Counting pairs by their shells: a lower bound on the ground-state energy of Ba³⁸⁺

In Ba³⁸⁺, 18 electrons move around a fixed nucleus of charge Z = 56. In atomic units their nonrelativistic Hamiltonian is H = Σ h_i + Σ 1/r_ij, with h = −½∇² − Z/r and the second sum over the 153 pairs. We bound the ground-state energy E in the continuum, by reducing H to a function of how many electrons are in each hydrogenic shell. Working is shown rounded, but the final bounds have been verified in exact and interval arithmetic. Bounds on E are rounded outwards, and the windows between them come from the printed numbers. Some other working uses unrounded values, so its last digits may not match, and a number printed as zero may only be small.

The shells K, L, M, N, O, … of h have n = 1, 2, 3, 4, 5, …, levels −1568/n², and room for 2n² electrons. An electron in the continuum has h ≥ 0, so it does no better than one in a high shell. Without any repulsion the lowest occupation is K²L⁸M⁸, with the energy −1568(2 + 8/4 + 8/9) = −7665.8. From above, the hydrogenic state 1s² 2s² 2p⁶ 3s² 3p⁶ ¹S adds a repulsion of 1006.9. Its orbitals do better with the separate charges 55.6 for 1s, 53.9 for 2s, 52.2 for 2p, 50.7 for 3s and 48.5 for 3p, made orthogonal in order of n, and give E ≤ −6710.3.

A constant repulsion for each type of pair
Name a pair's type A by its two shells, and let Π_A project on the antisymmetric pair states of that type. Let r_A be the largest eigenvalue of r₁₂ within A, and c_AB the norm of its block between A and B. If a state has parts a and b of those types, then with any positive weights y, 2|a||b| ≤ (y_B/y_A)|a|² + (y_A/y_B)|b|². So on any chosen set of types, the matrix of r₁₂ is at most Σ d_A Π_A, with d_A = r_A + Σ c_AB y_B/y_A summed over the other chosen types. Bazley's inequality says that 1/r₁₂ is at least the inverse of that matrix. So 1/r₁₂ ≥ Σ Π_A/d_A, and pairs of the other types keep no repulsion. Then E is at least the lowest energy of any occupation of the shells. Electrons beyond the shells of those types do best to fill the next shells in order, so we consider only occupations in which they do. Each type that we add raises the d of the others.

We quote r and c for Z = 1, rounded up, so that a pair's repulsion is Z/d. Roughly, r² is the sum of the two shells' mean square radii, and the root mean square radius of an s orbital is n√((5n² + 1)/2), or 1.73 for K, 6.48 for L, 14.4 for M and 25.5 for N. If only one occupation mattered, with p_A pairs of type A, the best y_A would be proportional to √p_A/d_A. For each try we optimize the weights against all occupations, to two digits and between 0.000001 and 1.

To choose which types to try at each step, we take the four lowest occupations, less any that lie above the lowest by more than 3% of the window between our two bounds. We rank the types that keep no repulsion in them by their total number of pairs divided by √(n⁴ + n′⁴), a rough measure of r for the shells n and n′. We try adding each of the top three, and the top two together, as far as there are that many. We stop when nothing is left to try, or when every try gains under 0.6% of the window (1.2% if it adds two types).

Start
Take the types within the shells up to L.
type | r | c to the types above | y
KK | 2.19 | – | 0.44
KL | 6.27 | 0.64 | 1
LL | 9.71 | 0.25, 0.88 | 0.9
The lowest occupation is K²L⁸M⁸, at −7665.8 + 56(1/4.16 + 16/7.34 + 28/10.81) = −7385.2. Next come K²L⁷M⁹ at −7219.0 and K²L⁶M¹⁰ at −7047.5. In K²L⁸M⁸ the couplings cost most for KL, whose d is 6.27 + (0.64·0.44 + 0.88·0.9)/1 = 7.34.

Step 1
In K²L⁸M⁸, the pairs that keep no repulsion are 16 KM, 64 LM and 28 MM.

When both of a type's shells are full, each of its pair states is occupied exactly once, so the mean eigenvalue of r₁₂ can replace the largest. That follows from keeping the block of r₁₂ as a matrix and using the convexity of 1/x. The means are 5.55 for KL and 7.72 for LL.

Some couplings are forbidden by the Pauli principle. In K²L⁸M⁸, a pair of type KL can't become LL. A pair's set of types may depend on the other electrons' shells, since those commute with everything that acts on the pair. So we can leave out any type for which they leave no room, and its coupling with it. An outer type then pays nothing for its coupling to a full inner shell, so the weights should fall steeply outwards, until an occupation with an inner hole comes down level with the lowest.
try | r | lowest occupations, within 1 | gain
add KM | 13.62 | K²L⁸M⁸ | 32.2
add LM | 16.81 | K²L⁸M⁸ | 147.0
add MM | 23.32 | K²L⁸M⁸ | 50.6
add LM and MM | 16.81 and 23.32 | K²L⁸M⁸ | 178.8
use the means | – | K²L⁸M⁸ | 46.4
drop the forbidden couplings | – | K²L⁸M⁸ | 49.4
Going by the gain for each type added, we add LM. Of the chosen types, it couples most to LL (c = 2.49) and KL (c = 0.42). The weights become 0.43 for KK, 1 for KL, 0.73 for LL and 0.76 for LM. The lowest occupation is K²L⁸M⁸, at −7665.8 + 56(1/4.39 + 16/7.51 + 28/13.66 + 64/19.84) = −7238.2. Next come K²L⁸M⁷N at −7184.6 and K²L⁸M⁶N² at −7130.9.

Step 2
In K²L⁸M⁸, the pairs that keep no repulsion are 16 KM and 28 MM.
try | r | lowest occupations, within 1 | gain
add KM | 13.62 | K²L⁸M⁸ | 27.3
add MM | 23.32 | K²L⁸M⁸ | 31.7
add KM and MM | 13.62 and 23.32 | K²L⁸M⁸ | 58.2
use the means | – | K²L⁸M⁸ | 33.7
drop the forbidden couplings | – | K²L⁸M⁸ and K²L⁷M⁹ | 113.5
So we drop the forbidden couplings. The weights become 1 for KK, 0.27 for KL, 0.000019 for LL and 0.000001 for LM. The lowest occupation is K²L⁸M⁸, at −7665.8 + 56(1/2.19 + 16/6.27 + 28/9.84 + 64/16.81) = −7124.8. Next come K²L⁷M⁹ at −7124.7 and K²L⁸M⁷N at −7075.2.

Step 3
In K²L⁸M⁸, the pairs that keep no repulsion are 16 KM and 28 MM.
try | r | lowest occupations, within 1 | gain
add KM | 13.62 | K²L⁸M⁸ and K²L⁷M⁹ | 60.9
add MM | 23.32 | K²L⁸M⁸ and K²L⁷M⁹ | 62.8
add KM and MM | 13.62 and 23.32 | K²L⁸M⁸ and K²L⁷M⁹ | 121.1
use the means | – | K²L⁸M⁸ and K²L⁷M⁹ | 52.3
Going by the gain for each type added, we add MM. Of the chosen types, it couples most to LM (c = 2.76) and LL (c = 1.26). The weights become 1 for KK, 0.058 for KL, 0.00018 for LL, 0.000022 for LM and 0.000001 for MM. The lowest occupation is K²L⁸M⁸, at −7665.8 + 56(1/2.19 + 16/6.27 + 28/10.02 + 64/16.94 + 28/23.32) = −7062.0. Next come K²L⁷M⁹ at −7062.0 and K²L⁸M⁷N at −7029.0.

Step 4
In K²L⁸M⁸, the pairs that keep no repulsion are 16 KM.
try | r | lowest occupations, within 1 | gain
add KM | 13.62 | K²L⁸M⁸ and K²L⁷M⁹ | 58.4
use the means | – | K²L⁸M⁸ and K²L⁷M⁹ | 48.0
So we add KM. Of the chosen types, it couples most to KL (c = 1.82) and LM (c = 0.71). The weights become 1 for KK, 0.015 for KL, 0.000053 for LL, 0.00087 for KM, 0.000011 for LM and 0.000001 for MM. The lowest occupation is K²L⁸M⁸, at −7665.8 + 56(1/2.19 + 16/6.38 + 28/10.25 + 16/13.62 + 64/17.06 + 28/23.32) = −7003.6. Next come K²L⁷M⁹ at −7003.6 and K²L⁸M⁷N at −6978.7.

Step 5
try | r | lowest occupations, within 1 | gain
use the means | – | K²L⁸M⁸ and K²L⁷M⁹ | 41.3
So we use the means. The weights become 1 for KK, 0.0076 for KL, 0.000017 for LL, 0.001 for KM, 0.0000051 for LM and 0.000001 for MM. The lowest occupation is K²L⁸M⁸, at −7665.8 + 56(1/2.19 + 16/5.79 + 28/8.54 + 16/13.62 + 64/17.35 + 28/23.32) = −6962.3. Next come K²L⁷M⁹ at −6962.3 and K²L⁸M⁷N at −6936.9. In K²L⁸M⁸ the couplings cost most for LL, whose d is 7.72 + (2.49·0.0000051 + 1.26·0.000001)/0.000017 = 8.54.

The proof
These are the types that we have chosen.
type | r | c to the types above | y
KK | 2.19 | – | 1
KL | 6.27 | 0.64 | 0.0076
LL | 9.71 | 0.25, 0.88 | 0.000017
KM | 13.62 | 0.27, 1.82, 0.41 | 0.001
LM | 16.81 | 0.16, 0.42, 2.49, 0.71 | 0.0000051
MM | 23.32 | 0.05, 0.16, 1.26, 0.40, 2.76 | 0.000001
There are finitely many occupations to compare, and K²L⁸M⁸ is the lowest of them all. So −6962.3 ≤ E ≤ −6710.3, a window of 252.0.

Where the repulsion went
The hydrogenic state's repulsion is 1006.9. Replacing ⟨1/r₁₂⟩ by 1/⟨r₁₂⟩ in each of its pair states leaves 807.2. Using one distance for each type leaves 736.4. Paying for the couplings leaves 703.5.

A second case, with the same method and notation
In Ba³²⁺, 24 electrons move around a fixed nucleus of charge Z = 56. In atomic units their nonrelativistic Hamiltonian is H = Σ h_i + Σ 1/r_ij, with h = −½∇² − Z/r and the second sum over the 276 pairs. We bound the ground-state energy E in the continuum, by reducing H to a function of how many electrons are in each hydrogenic shell.

The shells K, L, M, N, O, … of h have n = 1, 2, 3, 4, 5, …, levels −1568/n², and room for 2n² electrons. Without any repulsion the lowest occupation is K²L⁸M¹⁴, with the energy −1568(2 + 8/4 + 14/9) = −8711. From above, the hydrogenic state 1s² 2s² 2p⁶ 3s² 3p⁶ 3d⁶ ⁵D adds a repulsion of 1621. Its orbitals do better with the separate charges 55.6 for 1s, 53.7 for 2s, 52 for 2p, 49.7 for 3s, 47.1 for 3p and 43.1 for 3d, made orthogonal in order of n, and give E ≤ −7212.

We quote r and c for Z = 1, rounded up, so that a pair's repulsion is Z/d. Roughly, r² is the sum of the two shells' mean square radii, and the root mean square radius of an s orbital is n√((5n² + 1)/2), or 1.73 for K, 6.48 for L, 14.4 for M and 25.5 for N.

Start
Take the types that occur in K²L⁸M¹⁴.
type | r | c to the types above | y
KK | 2.19 | – | 0.42
KL | 6.27 | 0.64 | 0.89
LL | 9.71 | 0.25, 0.88 | 0.62
KM | 13.62 | 0.27, 1.82, 0.41 | 0.55
LM | 16.81 | 0.16, 0.42, 2.49, 0.71 | 1
MM | 23.32 | 0.05, 0.16, 1.26, 0.40, 2.76 | 0.64
The lowest occupation is K²L⁸M¹⁴, at −8711 + 56(1/4.73 + 16/8.90 + 28/16.82 + 28/18.99 + 112/20.95 + 91/29.45) = −7950. Next come K²L⁸M¹³N at −7926 and K²L⁸M¹²N² at −7900. In K²L⁸M¹⁴ the couplings cost most for LM, whose d is 16.81 + (0.16·0.42 + 0.42·0.89 + 2.49·0.62 + 0.71·0.55 + 2.76·0.64)/1 = 20.95.

Step 1
When both of a type's shells are full, each of its pair states is occupied exactly once, so the mean eigenvalue of r₁₂ can replace the largest. The means are 5.55 for KL and 7.72 for LL.

Some couplings are forbidden by the Pauli principle. In K²L⁸M¹⁴, a pair of type MM can't become LM.
try | r | lowest occupations, within 2 | gain
use the means | – | K²L⁸M¹⁴ | 23
drop the forbidden couplings | – | K²L⁷M¹⁵ and K²L⁸M¹⁴ | 227
So we drop the forbidden couplings. The weights become 1 for KK, 0.0051 for KL, 0.0000065 for LL, 0.0013 for KM, 0.0000035 for LM and 0.000001 for MM. The lowest occupation is K²L⁷M¹⁵, at −8493 + 56(1/2.19 + 14/6.74 + 21/11.24 + 30/20.76 + 105/22.22 + 105/32.98) = −7723. Next come K²L⁸M¹⁴ at −7723 and K²L⁸M¹³N at −7712. In K²L⁷M¹⁵ the couplings cost most for LM, whose d is 16.81 + (2.49·0.0000065 + 2.76·0.000001)/0.0000035 = 22.22.

Step 2
In K²L⁸M¹³N, the pairs that keep no repulsion are 2 KN, 8 LN and 13 MN.
try | r | lowest occupations, within 2 | gain
add KN | 24.07 | K²L⁷M¹⁵ and K²L⁸M¹⁴ | 0
add LN | 26.99 | K²L⁸M¹⁴ and K²L⁷M¹⁵ | −1
add MN | 33.43 | K²L⁷M¹⁵ and K²L⁸M¹⁴ | −1
add LN and MN | 26.99 and 33.43 | K²L⁸M¹⁴ and K²L⁷M¹⁵ | −1
use the means | – | K²L⁷M¹⁵ and K²L⁸M¹⁴ | 26
A negative gain comes only from our limits on the weights, since a new type with y → 0 would cost nothing. So we use the means. The weights become 1 for KK, 0.0037 for KL, 0.0000036 for LL, 0.0013 for KM, 0.0000025 for LM and 0.000001 for MM. The lowest occupation is K²L⁷M¹⁵, at −8493 + 56(1/2.19 + 14/6.91 + 21/11.79 + 30/18.80 + 105/21.50 + 105/30.22) = −7697. Next come K²L⁸M¹⁴ at −7697 and K²L⁸M¹³N at −7685. In K²L⁷M¹⁵ the couplings cost most for LM, whose d is 16.81 + (2.49·0.0000036 + 2.76·0.000001)/0.0000025 = 21.50.

Step 3
In K²L⁸M¹³N, the pairs that keep no repulsion are 2 KN, 8 LN and 13 MN.
try | r | lowest occupations, within 2 | gain
add KN | 24.07 | K²L⁷M¹⁵ and K²L⁸M¹⁴ | 0
add LN | 26.99 | K²L⁷M¹⁵ and K²L⁸M¹⁴ | −1
add MN | 33.43 | K²L⁷M¹⁵ and K²L⁸M¹⁴ | −1
add LN and MN | 26.99 and 33.43 | K²L⁸M¹⁴ and K²L⁷M¹⁵ | −1
The gain is small, so we stop.

The proof
These are the types that we have chosen.
type | r | c to the types above | y
KK | 2.19 | – | 1
KL | 6.27 | 0.64 | 0.0037
LL | 9.71 | 0.25, 0.88 | 0.0000036
KM | 13.62 | 0.27, 1.82, 0.41 | 0.0013
LM | 16.81 | 0.16, 0.42, 2.49, 0.71 | 0.0000025
MM | 23.32 | 0.05, 0.16, 1.26, 0.40, 2.76 | 0.000001
There are finitely many occupations to compare, and K²L⁷M¹⁵ is the lowest of them all. So −7698 ≤ E ≤ −7212, a window of 486.

Where the repulsion went
The hydrogenic state's repulsion is 1621. Replacing ⟨1/r₁₂⟩ by 1/⟨r₁₂⟩ in each of its pair states leaves 1317. Using one distance for each type leaves 1097. Paying for the couplings leaves 1014.

A third case, with the same method and notation
In Ba²⁸⁺, 28 electrons move around a fixed nucleus of charge Z = 56. In atomic units their nonrelativistic Hamiltonian is H = Σ h_i + Σ 1/r_ij, with h = −½∇² − Z/r and the second sum over the 378 pairs. We bound the ground-state energy E in the continuum, by reducing H to a function of how many electrons are in each hydrogenic shell.

The shells K, L, M, N, O, … of h have n = 1, 2, 3, 4, 5, …, levels −1568/n², and room for 2n² electrons. Without any repulsion the lowest occupation is K²L⁸M¹⁸, with the energy −1568(2 + 8/4 + 18/9) = −9408. From above, the hydrogenic state 1s² 2s² 2p⁶ 3s² 3p⁶ 3d¹⁰ ¹S adds a repulsion of 2126. Its orbitals do better with the separate charges 55.6 for 1s, 53.7 for 2s, 51.9 for 2p, 49.1 for 3s, 46.3 for 3p and 41.4 for 3d, made orthogonal in order of n, and give E ≤ −7476.

Start
Take the types within the shells up to L.
type | r | c to the types above | y
KK | 2.19 | – | 0.44
KL | 6.27 | 0.64 | 1
LL | 9.71 | 0.25, 0.88 | 0.9
The lowest occupation is K²L⁸M¹⁸, at −9408 + 56(1/4.16 + 16/7.34 + 28/10.81) = −9127. Next come K²L⁷M¹⁸N at −8885 and K²L⁶M¹⁸N² at −8637. In K²L⁸M¹⁸ the couplings cost most for KL, whose d is 6.27 + (0.64·0.44 + 0.88·0.9)/1 = 7.34.

Step 1
In K²L⁸M¹⁸, the pairs that keep no repulsion are 36 KM, 144 LM and 153 MM.

When both of a type's shells are full, each of its pair states is occupied exactly once, so the mean eigenvalue of r₁₂ can replace the largest. The means are 5.55 for KL, 7.72 for LL, 11.62 for KM, 12.74 for LM and 16.51 for MM.

Some couplings are forbidden by the Pauli principle. In K²L⁸M¹⁸, a pair of type KL can't become LL.
try | r | lowest occupations, within 2 | gain
add KM | 13.62 | K²L⁸M¹⁸ | 96
add LM | 16.81 | K²L⁸M¹⁸ | 383
add MM | 23.32 | K²L⁸M¹⁸ | 328
add LM and MM | 16.81 and 23.32 | K²L⁸M¹⁸ | 632
use the means | – | K²L⁸M¹⁸ | 46
drop the forbidden couplings | – | K²L⁸M¹⁸ | 49
Going by the gain for each type added, we add LM. Of the chosen types, it couples most to LL (c = 2.49) and KL (c = 0.42). The weights become 0.34 for KK, 0.81 for KL, 0.5 for LL and 1 for LM. The lowest occupation is K²L⁸M¹⁸, at −9408 + 56(1/4.55 + 16/7.60 + 28/16.29 + 144/18.45) = −8744. Next come K²L⁸M¹⁷N at −8693 and K²L⁸M¹⁶N² at −8641.

Step 2
In K²L⁸M¹⁸, the pairs that keep no repulsion are 36 KM and 153 MM.
try | r | lowest occupations, within 2 | gain
add KM | 13.62 | K²L⁸M¹⁸ | 83
add MM | 23.32 | K²L⁸M¹⁸ | 249
add KM and MM | 13.62 and 23.32 | K²L⁸M¹⁸ | 328
use the means | – | K²L⁸M¹⁷N | 80
drop the forbidden couplings | – | K²L⁸M¹⁸ and K²L⁸M¹⁷N | 146
Going by the gain for each type added, we add MM. Of the chosen types, it couples most to LM (c = 2.76) and LL (c = 1.26). The weights become 0.37 for KK, 0.9 for KL, 0.49 for LL, 1 for LM and 0.76 for MM. The lowest occupation is K²L⁸M¹⁸, at −9408 + 56(1/4.61 + 16/7.61 + 28/18.55 + 144/20.56 + 153/27.98) = −8495. Next come K²L⁸M¹⁷N at −8475 and K²L⁸M¹⁶N² at −8452.

Step 3
In K²L⁸M¹⁸, the pairs that keep no repulsion are 36 KM.
try | r | lowest occupations, within 2 | gain
add KM | 13.62 | K²L⁸M¹⁸ | 78
add LN | 26.99 | K²L⁸M¹⁸ | 0
add MN | 33.43 | K²L⁸M¹⁸ | 0
add KM and MN | 13.62 and 33.43 | K²L⁸M¹⁸ | 78
use the means | – | K²L⁸M¹⁷N | 45
drop the forbidden couplings | – | K²L⁸M¹⁷N and K²L⁷M¹⁸N | 235
So we drop the forbidden couplings. The weights become 1 for KK, 0.014 for KL, 0.0000071 for LL, 0.0000039 for LM and 0.000001 for MM. The lowest occupation is K²L⁸M¹⁷N, at −9332 + 56(1/2.19 + 16/6.27 + 28/11.08 + 136/17.52 + 136/23.32) = −8260. Next come K²L⁷M¹⁸N at −8260 and K²L⁷M¹⁷N² at −8255. In K²L⁸M¹⁷N the couplings cost most for LL, whose d is 9.71 + (2.49·0.0000039)/0.0000071 = 11.08.

Step 4
In K²L⁸M¹⁷N, the pairs that keep no repulsion are 34 KM, 2 KN, 8 LN and 17 MN.
try | r | lowest occupations, within 2 | gain
add KM | 13.62 | K²L⁸M¹⁷N, K²L⁷M¹⁷N² and K²L⁸M¹⁶N² | 118
add LN | 26.99 | K²L⁷M¹⁸N and K²L⁸M¹⁷N | 0
add MN | 33.43 | K²L⁸M¹⁷N and K²L⁷M¹⁸N | 3
add KM and MN | 13.62 and 33.43 | K²L⁷M¹⁷N² and K²L⁸M¹⁷N | 122
use the means | – | K²L⁸M¹⁷N and K²L⁷M¹⁷N² | 35
Going by the gain for each type added, we add KM. Of the chosen types, it couples most to KL (c = 1.82) and LM (c = 0.71). The weights become 1 for KK, 0.0043 for KL, 0.0000042 for LL, 0.0013 for KM, 0.0000029 for LM and 0.000001 for MM. The lowest occupation is K²L⁸M¹⁷N, at −9332 + 56(1/2.19 + 16/6.82 + 28/11.43 + 34/13.62 + 136/17.76 + 136/23.32) = −8142. Next come K²L⁷M¹⁷N² at −8142 and K²L⁸M¹⁶N² at −8142.

Step 5
In K²L⁸M¹⁷N, the pairs that keep no repulsion are 2 KN, 8 LN and 17 MN.
try | r | lowest occupations, within 2 | gain
add KN | 24.07 | K²L⁸M¹⁷N, K²L⁷M¹⁷N² and K²L⁸M¹⁶N² | 0
add LN | 26.99 | K²L⁸M¹⁷N and K²L⁷M¹⁷N² | 0
add MN | 33.43 | K²L⁷M¹⁷N² and K²L⁸M¹⁷N | 4
add LN and MN | 26.99 and 33.43 | K²L⁸M¹⁷N and K²L⁷M¹⁷N² | 4
use the means | – | K²L⁷M¹⁷N² and K²L⁸M¹⁶N² | 24
So we use the means. The weights become 1 for KK, 0.0032 for KL, 0.0000026 for LL, 0.0013 for KM, 0.000002 for LM and 0.000001 for MM. The lowest occupation is K²L⁷M¹⁷N², at −9038 + 56(1/2.19 + 14/7.01 + 21/11.63 + 34/18.10 + 119/21.43 + 136/28.84) = −8119. Next come K²L⁸M¹⁶N² at −8119 and K²L⁸M¹⁷N at −8116. In K²L⁷M¹⁷N² the couplings cost most for LM, whose d is 16.81 + (2.49·0.0000026 + 2.76·0.000001)/0.000002 = 21.43.

Step 6
In K²L⁷M¹⁷N², the pairs that keep no repulsion are 4 KN, 14 LN, 34 MN and 1 NN.
try | r | lowest occupations, within 2 | gain
add KN | 24.07 | K²L⁷M¹⁷N², K²L⁸M¹⁶N² and K²L⁸M¹⁷N | 0
add LN | 26.99 | K²L⁸M¹⁶N², K²L⁸M¹⁷N and K²L⁷M¹⁷N² | 2
add MN | 33.43 | K²L⁸M¹⁷N and K²L⁷M¹⁷N² | 7
add LN and MN | 26.99 and 33.43 | K²L⁷M¹⁷N² and K²L⁸M¹⁷N | 7
Going by the gain for each type added, we add MN. Of the chosen types, it couples most to MM (c = 5.37) and LM (c = 1.65). The weights become 1 for KK, 0.0095 for KL, 0.000022 for LL, 0.0036 for KM, 0.000016 for LM, 0.0000078 for MM and 0.000001 for MN. The lowest occupation is K²L⁸M¹⁷N, at −9332 + 56(1/2.19 + 16/6.24 + 28/9.57 + 34/13.62 + 136/18.26 + 136/24.01 + 17/75.32) = −8112. Next come K²L⁷M¹⁷N² at −8112 and K²L⁸M¹⁶N² at −8102.

Step 7
In K²L⁸M¹⁷N, the pairs that keep no repulsion are 2 KN and 8 LN.
try | r | lowest occupations, within 2 | gain
add KN | 24.07 | K²L⁸M¹⁷N and K²L⁷M¹⁷N² | 0
add LN | 26.99 | K²L⁷M¹⁷N² and K²L⁸M¹⁷N | 0
add NN | 42.95 | K²L⁷M¹⁷N² and K²L⁸M¹⁷N | −1
add KN and LN | 24.07 and 26.99 | K²L⁸M¹⁷N and K²L⁷M¹⁷N² | 0
A negative gain comes only from our limits on the weights, since a new type with y → 0 would cost nothing. The gain is small, so we stop.

The proof
These are the types that we have chosen.
type | r | c to the types above | y
KK | 2.19 | – | 1
KL | 6.27 | 0.64 | 0.0095
LL | 9.71 | 0.25, 0.88 | 0.000022
KM | 13.62 | 0.27, 1.82, 0.41 | 0.0036
LM | 16.81 | 0.16, 0.42, 2.49, 0.71 | 0.000016
MM | 23.32 | 0.05, 0.16, 1.26, 0.40, 2.76 | 0.0000078
MN | 33.43 | 0.05, 0.12, 0.78, 0.21, 1.65, 5.37 | 0.000001
There are finitely many occupations to compare, and K²L⁸M¹⁷N is the lowest of them all. So −8112 ≤ E ≤ −7476, a window of 636.

Where the repulsion went
The hydrogenic state's repulsion is 2126. Replacing ⟨1/r₁₂⟩ by 1/⟨r₁₂⟩ in each of its pair states leaves 1733. Using one distance for each type leaves 1716. Paying for the couplings leaves 1690. The occupation K²L⁸M¹⁷N then lies another 394 below K²L⁸M¹⁸.

A fourth case, with the same method and notation
In Ba²⁷⁺, 29 electrons move around a fixed nucleus of charge Z = 56. In atomic units their nonrelativistic Hamiltonian is H = Σ h_i + Σ 1/r_ij, with h = −½∇² − Z/r and the second sum over the 406 pairs. We bound the ground-state energy E in the continuum, by reducing H to a function of how many electrons are in each hydrogenic shell.

The shells K, L, M, N, O, … of h have n = 1, 2, 3, 4, 5, …, levels −1568/n², and room for 2n² electrons. Without any repulsion the lowest occupation is K²L⁸M¹⁸N, with the energy −1568(2 + 8/4 + 18/9 + 1/16) = −9506. From above, the hydrogenic state 1s² 2s² 2p⁶ 3s² 3p⁶ 3d¹⁰ 4s ²S adds a repulsion of 2202. Its orbitals do better with the separate charges 55.6 for 1s, 53.7 for 2s, 51.9 for 2p, 49.6 for 3s, 46.2 for 3p, 41.4 for 3d and 44.6 for 4s, made orthogonal in order of n, and give E ≤ −7509.

We quote r and c for Z = 1, rounded up, so that a pair's repulsion is Z/d. Roughly, r² is the sum of the two shells' mean square radii, and the root mean square radius of an s orbital is n√((5n² + 1)/2), or 1.73 for K, 6.48 for L, 14.4 for M, 25.5 for N and 39.7 for O.

Start
Take the types that occur in K²L⁸M¹⁸N.
type | r | c to the types above | y
KK | 2.19 | – | 0.36
KL | 6.27 | 0.64 | 0.75
LL | 9.71 | 0.25, 0.88 | 0.49
KM | 13.62 | 0.27, 1.82, 0.41 | 0.57
LM | 16.81 | 0.16, 0.42, 2.49, 0.71 | 1
MM | 23.32 | 0.05, 0.16, 1.26, 0.40, 2.76 | 0.76
KN | 24.07 | 0.17, 0.77, 0.20, 3.78, 0.36, 0.16 | 0.000001
LN | 26.99 | 0.10, 0.24, 1.05, 0.44, 3.80, 1.84, 0.73 | 0.000001
MN | 33.43 | 0.05, 0.12, 0.78, 0.21, 1.65, 5.37, 0.30, 2.25 | 0.032
The lowest occupation is K²L⁸M¹⁸N, at −9506 + 56(1/4.85 + 16/9.26 + 28/18.80 + 36/18.33 + 144/20.96 + 153/28.47 + 2/3382524.80 + 8/6251727.72 + 18/231.59) = −8514. Next come K²L⁸M¹⁷N² at −8495 and K²L⁸M¹⁸O at −8483. In K²L⁸M¹⁸N the couplings cost most for LM, whose d is 16.81 + (0.16·0.36 + 0.42·0.75 + 2.49·0.49 + 0.71·0.57 + 2.76·0.76 + 0.36·0.000001 + 3.80·0.000001 + 1.65·0.032)/1 = 20.96.

Step 1
In K²L⁸M¹⁷N², the pairs that keep no repulsion are 1 NN.

When both of a type's shells are full, each of its pair states is occupied exactly once, so the mean eigenvalue of r₁₂ can replace the largest. The means are 5.55 for KL, 7.72 for LL, 11.62 for KM, 12.74 for LM and 16.51 for MM.

Some couplings are forbidden by the Pauli principle. In K²L⁸M¹⁸N, a pair of type MN can't become MM.
try | r | lowest occupations, within 2 | gain
add NN | 42.95 | K²L⁸M¹⁸N | 0
use the means | – | K²L⁸M¹⁷N² | 45
drop the forbidden couplings | – | K²L⁷M¹⁷N³ and K²L⁸M¹⁷N² | 295
So we drop the forbidden couplings. The weights become 1 for KK, 0.01 for KL, 0.000022 for LL, 0.0028 for KM, 0.000013 for LM, 0.0000045 for MM, 0.00012 for KN, 0.000001 for LN and 0.000001 for MN. The lowest occupation is K²L⁷M¹⁷N³, at −9136 + 56(1/2.20 + 14/6.79 + 21/11.26 + 34/20.29 + 119/22.40 + 136/32.90 + 6/176.48 + 21/101.74 + 51/81.30) = −8219. Next come K²L⁸M¹⁷N² at −8219 and K²L⁸M¹⁷NO at −8207. In K²L⁷M¹⁷N³ the couplings cost most for LM, whose d is 16.81 + (2.49·0.000022 + 2.76·0.0000045 + 3.80·0.000001 + 1.65·0.000001)/0.000013 = 22.40.

Step 2
In K²L⁷M¹⁷N³, the pairs that keep no repulsion are 3 NN.
try | r | lowest occupations, within 2 | gain
add NN | 42.95 | K²L⁸M¹⁷N² and K²L⁷M¹⁷N³ | 0
add LO | 40.34 | K²L⁸M¹⁷N² and K²L⁷M¹⁷N³ | 0
add MO | 46.49 | K²L⁸M¹⁷N² and K²L⁷M¹⁷N³ | −1
add LO and MO | 40.34 and 46.49 | K²L⁸M¹⁷N² and K²L⁷M¹⁷N³ | −1
use the means | – | K²L⁷M¹⁷N³ and K²L⁸M¹⁷N² | 27
A negative gain comes only from our limits on the weights, since a new type with y → 0 would cost nothing. So we use the means. The weights become 1 for KK, 0.0084 for KL, 0.000017 for LL, 0.003 for KM, 0.000012 for LM, 0.0000056 for MM, 0.00018 for KN, 0.000001 for LN and 0.0000014 for MN. The lowest occupation is K²L⁷M¹⁷N³, at −9136 + 56(1/2.20 + 14/6.94 + 21/11.59 + 34/18.95 + 119/22.13 + 136/30.91 + 6/123.03 + 21/93.59 + 51/70.66) = −8192. Next come K²L⁸M¹⁷N² at −8192 and K²L⁸M¹⁷NO at −8181. In K²L⁷M¹⁷N³ the couplings cost most for LM, whose d is 16.81 + (2.49·0.000017 + 2.76·0.0000056 + 3.80·0.000001 + 1.65·0.0000014)/0.000012 = 22.13.

Step 3
In K²L⁷M¹⁷N³, the pairs that keep no repulsion are 3 NN.
try | r | lowest occupations, within 2 | gain
add NN | 42.95 | K²L⁸M¹⁷N² and K²L⁷M¹⁷N³ | 0
add LO | 40.34 | K²L⁸M¹⁷N² and K²L⁷M¹⁷N³ | −1
add MO | 46.49 | K²L⁸M¹⁷N² and K²L⁷M¹⁷N³ | −1
add LO and MO | 40.34 and 46.49 | K²L⁸M¹⁷N² and K²L⁷M¹⁷N³ | −1
Nothing here helps, so we stop.

The proof
These are the types that we have chosen.
type | r | c to the types above | y
KK | 2.19 | – | 1
KL | 6.27 | 0.64 | 0.0084
LL | 9.71 | 0.25, 0.88 | 0.000017
KM | 13.62 | 0.27, 1.82, 0.41 | 0.003
LM | 16.81 | 0.16, 0.42, 2.49, 0.71 | 0.000012
MM | 23.32 | 0.05, 0.16, 1.26, 0.40, 2.76 | 0.0000056
KN | 24.07 | 0.17, 0.77, 0.20, 3.78, 0.36, 0.16 | 0.00018
LN | 26.99 | 0.10, 0.24, 1.05, 0.44, 3.80, 1.84, 0.73 | 0.000001
MN | 33.43 | 0.05, 0.12, 0.78, 0.21, 1.65, 5.37, 0.30, 2.25 | 0.0000014
There are finitely many occupations to compare, and K²L⁷M¹⁷N³ is the lowest of them all. So −8193 ≤ E ≤ −7509, a window of 684.

Where the repulsion went
The hydrogenic state's repulsion is 2202. Replacing ⟨1/r₁₂⟩ by 1/⟨r₁₂⟩ in each of its pair states leaves 1794. Using one distance for each type leaves 1767. Paying for the couplings leaves 1698. The occupation K²L⁷M¹⁷N³ then lies another 384 below K²L⁸M¹⁸N.